Two-sided bounds for a Dirac particle in the tanh-regularized Coulomb potential

In the continuum in two dimensions (ħ = c = 1, unit mass), the radial Dirac equations are G′ + κG/r = (1 + E − V)F and F′ − κF/r = (1 − E + V)G, with V = −1.5 tanh(0.2r)/r. Bound the lowest level above −1 for κ = −1/2, κ = −3/2 and κ = 1/2. Errors are relative to the binding energy 1 − E.

Bounds are rounded outwards (lower ones down, upper ones up). Errors come from the printed numbers.

Eliminating F shows that Q = ∫[(G′ + κG/r)²/(1 + E − V) + (1 − E + V)G²] dr vanishes on an eigenfunction. Its denominator is positive for E > −1, as V ≤ 0. Completing the square with any guess y(r) for −F/G gives Q ≥ ∫(1 + y²)(L − E)G² dr, where L = V + (1 − y² + y′ − 2κy/r)/(1 + y²). So E ≥ inf L. Since Q falls as E rises, any G with Q < 0 at a trial energy under 1 puts a level below it (Talman's minimax). Averages are taken in G². From a simple start, and with coefficients from convex optimization, each step adds the term that does best and can be rounded and proved in interval arithmetic, with near ties going to the shorter formula. A few of the others, picked by rank, are compared with it, using unrounded and uncertified optima. The tables give L at a few radii, the lower bound's error, and the time to round and prove it. Errors are measured from the middle of a validated node count's interval.

Take κ = −1/2.
1. With y = 0.1, L = V + (0.99 + 0.1/r)/1.01 ≥ 0.742, tightest at r ≈ 2.5.
2. Adding r/(100 + r²) removes 92% of the error. That gain would be 97% as large with r/√(100 + r²) and 34% with r/(1 + r). The constant drops out. With y = 3.8r/(100 + r²), y′ + y/r = 760/(100 + r²)² and L ≥ 0.7727, tightest at r ≈ 3.8.
3. Adding r/√(100 + r²) removes 93% of the error. That gain would be 55% as large with r/(25 + r²) and under 1% with e^(−r). With y = 1.35r/(100 + r²) + 0.2409r/√(100 + r²), y′ + y/r = 270/(100 + r²)² + 0.2409(200 + r²)/(100 + r²)^(3/2) and L ≥ 0.77517, tightest at r ≈ 0 and 5.2.
4. Adding r/√(25 + r²) removes 81% of the error. That gain would be 95% as large with r/(25 + r²) and 29% with 1/(10 + r). With y = 0.8r/(100 + r²) + 0.269r/√(100 + r²) + 0.01396r/√(25 + r²), y′ + y/r = 160/(100 + r²)² + 0.269(200 + r²)/(100 + r²)^(3/2) + 0.01396(50 + r²)/(25 + r²)^(3/2) and L ≥ 0.775316, tightest at r ≈ 2.5 and 6.1.
A node count gives 0.77534933 < E < 0.77534935.
step | L(0.4) | L(1.5) | L(3.2) | L(5.5) | L(9) | error | time
1 | 0.928 | 0.755 | 0.746 | 0.780 | 0.833 | 15% | 20 ms
2 | 0.7759 | 0.7750 | 0.7729 | 0.7752 | 0.7957 | 1.2% | 50 ms
3 | 0.77519 | 0.77526 | 0.77531 | 0.77518 | 0.77739 | 0.080% | 0.2 s
4 | 0.775379 | 0.775338 | 0.775323 | 0.775323 | 0.775786 | 0.015% | 0.2 s
G = √r e^(−0.26r) has ⟨V⟩ ≈ −0.250247 and ⟨0.26²/(1.7831 − V)⟩ ≈ 0.033263, whose sum is below −0.2169, so E ≤ 0.7831 (3.5%). G = √r e^(−0.614√(r² + 64)) has ⟨V⟩ ≈ −0.256649469 and ⟨(0.614r/√(64 + r²))²/(1.775352 − V)⟩ ≈ 0.032001434, whose sum is below −0.224648, so E ≤ 0.775352 (0.0012%). The Schrödinger equation gives about 0.7754128, rest mass included, which these bounds exclude even without the node count.

Take κ = −3/2.
1. With y = 0.16, L = V + (0.9744 + 0.48/r)/1.0256 ≥ 0.814, tightest at r ≈ 4.8.
2. Adding r e^(−0.05r) removes 87% of the error. That gain would be 99% as large with r/√(100 + r²). With y = 0.02 + 0.0324r e^(−0.05r), y′ + 3y/r = 0.06/r + 0.00162(80 − r)e^(−0.05r) and L ≥ 0.8335, tightest at r ≈ 4.2 and 16.
3. Adding r/(100 + r²) removes 86% of the error. That gain would be 88% as large with e^(−0.05r). The constant drops out. With y = 0.028r e^(−0.05r) + 0.934r/(100 + r²), y′ + 3y/r = 0.0014(80 − r)e^(−0.05r) + 1.868(200 + r²)/(100 + r²)² and L ≥ 0.83594, tightest at r ≈ 4.8 and 11.
A node count gives 0.8363393 < E < 0.8363394.
step | L(2) | L(3.4) | L(5.6) | L(8.3) | L(10) | error | time
1 | 0.899 | 0.827 | 0.817 | 0.838 | 0.852 | 14% | 10 ms
2 | 0.8462 | 0.8346 | 0.8349 | 0.8375 | 0.8373 | 1.7% | 80 ms
3 | 0.83907 | 0.83644 | 0.83601 | 0.83612 | 0.83599 | 0.24% | 0.1 s
G = r^(3/2) e^(−0.32r) has ⟨V⟩ ≈ −0.209474 and ⟨0.32²/(1.8406 − V)⟩ ≈ 0.049979, whose sum is below −0.1594, so E ≤ 0.8406 (2.6%). G = r^(3/2) e^(−0.56√(r² + 64)) has ⟨V⟩ ≈ −0.21511501 and ⟨(0.56r/√(64 + r²))²/(1.836351 − V)⟩ ≈ 0.05146535, whose sum is below −0.163649, so E ≤ 0.836351 (0.0071%).

Take κ = 1/2.
1. With y = −0.94/r + 0.15, y′ − y/r = 1.88/r² − 0.15/r and L ≥ 0.813, tightest at r ≈ 4.7.
2. Adding e^(−0.2r) removes 97% of the error. That gain would be 93% as large with r/√(100 + r²). With y = −0.85/r + 0.243 − 0.3225e^(−0.2r), y′ − y/r = 1.7/r² − 0.243/r + 0.0645(5 + r)e^(−0.2r)/r and L ≥ 0.83388, tightest at r ≈ 2.1 and 6.2.
3. Adding e^(−0.5r) removes 93% of the error. That gain would be 96% as large with r/(25 + r²). With y = −0.9369/r + 0.2534 − 0.32264e^(−0.2r) + 0.0731e^(−0.5r), y′ − y/r = 1.8738/r² − 0.2534/r + 0.064528(5 + r)e^(−0.2r)/r − 0.03655(2 + r)e^(−0.5r)/r and L ≥ 0.834574, tightest at r ≈ 4.4 and 7.6.
A node count gives 0.8346260 < E < 0.8346261.
step | L(1) | L(3.3) | L(5.4) | L(8.1) | L(10) | error | time
1 | 1.001 | 0.826 | 0.815 | 0.837 | 0.853 | 13% | 0.1 s
2 | 0.8497 | 0.83451 | 0.83398 | 0.83427 | 0.83530 | 0.45% | 0.2 s
3 | 0.835499 | 0.834579 | 0.834579 | 0.834578 | 0.834716 | 0.031% | 0.4 s
G = r^(3/2) e^(−0.32r) has ⟨V⟩ ≈ −0.209474 and ⟨(2/r − 0.32)²/(1.8389 − V)⟩ ≈ 0.048340, whose sum is below −0.1611, so E ≤ 0.8389 (2.6%). G = r^(3/2) e^(−0.566√(r² + 64)) has ⟨V⟩ ≈ −0.21578533 and ⟨(2/r − 0.566r/√(64 + r²))²/(1.834639 − V)⟩ ≈ 0.05042397, whose sum is below −0.165361, so E ≤ 0.834639 (0.0078%).

Without the node counts, the best bounds above put E(−3/2) − E(−1/2) between 0.06058 and 0.06104, and E(1/2) − E(−3/2) between −0.00178 and −0.00130, which fixes the sign of this spin–orbit splitting.